Error bounds on the quadrupole moment Θ_xx of furazan

Furazan, C₂H₂N₂O, is the planar ring O–N–CH–CH–N, numbered 1 to 5 in that order. The ring atoms lie on a circle in the yz plane, with z pointing from its centre to O1 and numbers increasing from +z towards +y, and outside bonds are radial. Its bonds, and their symmetric copies, are O1–N2 = 1.36, N2–C3 = 1.30, C3–C4 = 1.44 and C–H = 1.09 Å. Ĥ is the Coulomb Hamiltonian of 6 π electrons (30 more are frozen) in 5 orbitals: π₁² π₂² π₃² of Hartree–Fock (RHF) in cc-pVDZ, and the 2 virtual π combinations closest to the STO-3G space. Its rounded integrals define a finite-basis problem, not the continuum one. Energies are in mEh, with totals counted from E(RHF) = −260.562 Eh. The Fock levels are π₁ −695 (54% on O1), π₂ −452 (34% on O1), π₃ −431 (36% each on N2 and N5), π₄ 167 (30% each on N2 and N5) and π₅ 299 (36% each on C3 and C4). Percentages are uncertified weights of orbitals on atoms and, below, of vectors in excitations i → a of the RHF determinant (only the largest are listed).

ψ is the lowest of 28 ¹A₁ states (in C₂v), and A is the quadrupole moment Θ_xx, ½Σq(3x² − r²) over all charges q, about the centre of nuclear charge (in ea₀²). Operators are projected on these states. Atomic orbitals are the valence STO-3G functions, projected on the active orbitals and Löwdin-orthogonalized. Enclose ⟨A⟩ in ψ from the means E, a and standard deviations σ, Δ of Ĥ, A in trial states φ: the normalized Møller–Plesset wavefunctions through a given order. A sharp floor under the second level may be used. Bounds are rounded outwards. Widths are taken from the printed bounds; other table entries, intermediate steps and diagnostics use unrounded values.

As an exception, ratios quoted in the text come from the printed numbers. Bounds on sin θ are rounded up, and the worst-case cos θ down.

The one-electron matrix of A has the rounded eigenvalues 0.507, 1.172, 1.397, 1.909, 1.971, and the nuclei and frozen electrons add −7.313. Filling the unrounded ones from either end with 3 pairs gives A₋ = −1.17 ≤ A ≤ A₊ = 3.25. Shell by shell, RHF gives −7.313 (nuclei and frozen electrons) + 2×1.000 (π₁) + 2×1.030 (π₂) + 2×1.184 (π₃) ≈ −0.88. The determinant's Δ² = 2×0.275² (π₂ → π₄) + 2×0.0959² (π₃ → π₅) + 2×0.0396² (π₁ → π₄) ≈ 0.416², and its σ² = 224² is 23% π₂ π₃ → π₄ π₅, 20% π₃² → π₄² and 14% π₁ π₃ → π₄ π₅. The second ¹A₁ level (46% π₂ → π₄), rounded down, is β = 251. A verified Cholesky factorization of Ĥ − β plus a rank-one term proves that only ψ lies below it (this step needs the whole matrix, and is not timed below).

Write ψ = φ cos θ + χ sin θ, with χ ⊥ φ. Any admixture of levels above β adds to the spread of φ's energy, so (Temple, Eckart) tan θ ≤ σ/(β − E), which for order 1 is 96.79/(251 + 49.2): at worst, sin θ = 0.3069 and cos θ = 0.9517. If B ⪰ 0 has mean b in φ, Cauchy–Schwarz gives ⟨B⟩ ≥ ⟨ψ|B|φ⟩²/b ≥ (b cos θ − Δ sin θ)²/b for a positive bracket (Weinhold). Here a = −0.839 and Δ = 0.4677. For B = A + 1.17 the bracket is 0.331×0.9517 − 0.4677×0.3069 = 0.171, so ⟨A⟩ ≥ −1.17 + 0.171²/0.331 ≈ −1.09. For B = 3.25 − A the bracket is 4.089×0.9517 − 0.4677×0.3069 = 3.748, so ⟨A⟩ ≤ 3.25 − 3.748²/4.089 ≈ −0.18.

The same steps for each trial state, with the milliseconds taken to find it, give:
φ | dimension | ms | E | σ | a | Δ | sin θ ≤ | lower | upper
RHF | 1 | <0.1 | 0.0 | 224 | −0.883 | 0.416 | 0.666 | A₋ | 1.35
order 1 | 16 | 0.2 | −49.2 | 96.8 | −0.839 | 0.468 | 0.307 | −1.09 | −0.18
order 2 | 28 | 0.3 | −58.8 | 48.1 | −0.798 | 0.538 | 0.154 | −0.96 | −0.54
order 3 | 28 | 0.3 | −61.1 | 25.1 | −0.771 | 0.577 | 0.0802 | −0.87 | −0.65
order 4 | 28 | 0.4 | −61.7 | 13.0 | −0.756 | 0.597 | 0.0415 | −0.81 | −0.69
order 6 | 28 | 0.5 | −61.8 | 3.15 | −0.744 | 0.611 | 0.0101 | −0.757 | −0.731
order 8 | 28 | 0.8 | −61.8 | 0.651 | −0.7414 | 0.614 | 0.00208 | −0.7440 | −0.7388

The RHF value, −0.88256, is first excluded by order 3, and order 8 proves that correlation in this space raises ⟨A⟩ by 0.1385 to 0.1438 ea₀². ⟨A⟩ is negative, as order 1 is the first to prove. The width at order 8 is 3.7% of 0.142, the distance from RHF's −0.883 to the uncertified true −0.741.

Diagonalization (uncertified) gives E₀ = −61.85 and ⟨A⟩ = −0.74129, and locates the slack. For some of the trial states, the table compares the bound on sin θ that an exact E₀ would allow with the true value, and then shows what the error χ is made of and how much it changes ⟨A⟩:
φ | E − E₀ | Eckart's √((E − E₀)/(β − E₀)) | true sin θ | χ | cosine of χ and (A − a)φ | linear term, sin 2θ ⟨χ, Aφ⟩ | ⟨A⟩ − a
order 1 | 13 | 0.21 | 0.13 | 88% doubles | 0.52 | 0.065 | 0.098
order 2 | 3.1 | 0.100 | 0.067 | 78% doubles | 0.68 | 0.049 | 0.057
order 3 | 0.78 | 0.051 | 0.034 | 69% doubles | 0.71 | 0.028 | 0.030
order 4 | 0.20 | 0.026 | 0.017 | 62% doubles | 0.70 | 0.014 | 0.015
order 6 | 0.011 | 0.0059 | 0.0039 | 54% doubles | 0.55 | 0.0026 | 0.0026

At order 2, the bound on sin θ is 2.3 times the truth: it allows for an error only 313 above E₀, while the root-mean-square excitation is 719.

With order 8's sin θ ≤ 0.00208, other observables are bounded too:
observable | range | RHF | a | Δ | lower | upper
number of promoted electrons, the total occupation of the orbitals that RHF leaves empty | [0, 4] | 0 | 0.1575 | 0.548 | 0.1552 | 0.1599
O1–N2 spin correlation, the scalar product of the π spins on the two atoms, averaged over its C₂v images | [−0.5, 0.125] | −0.0524 | −0.0515 | 0.146 | −0.0521 | −0.0508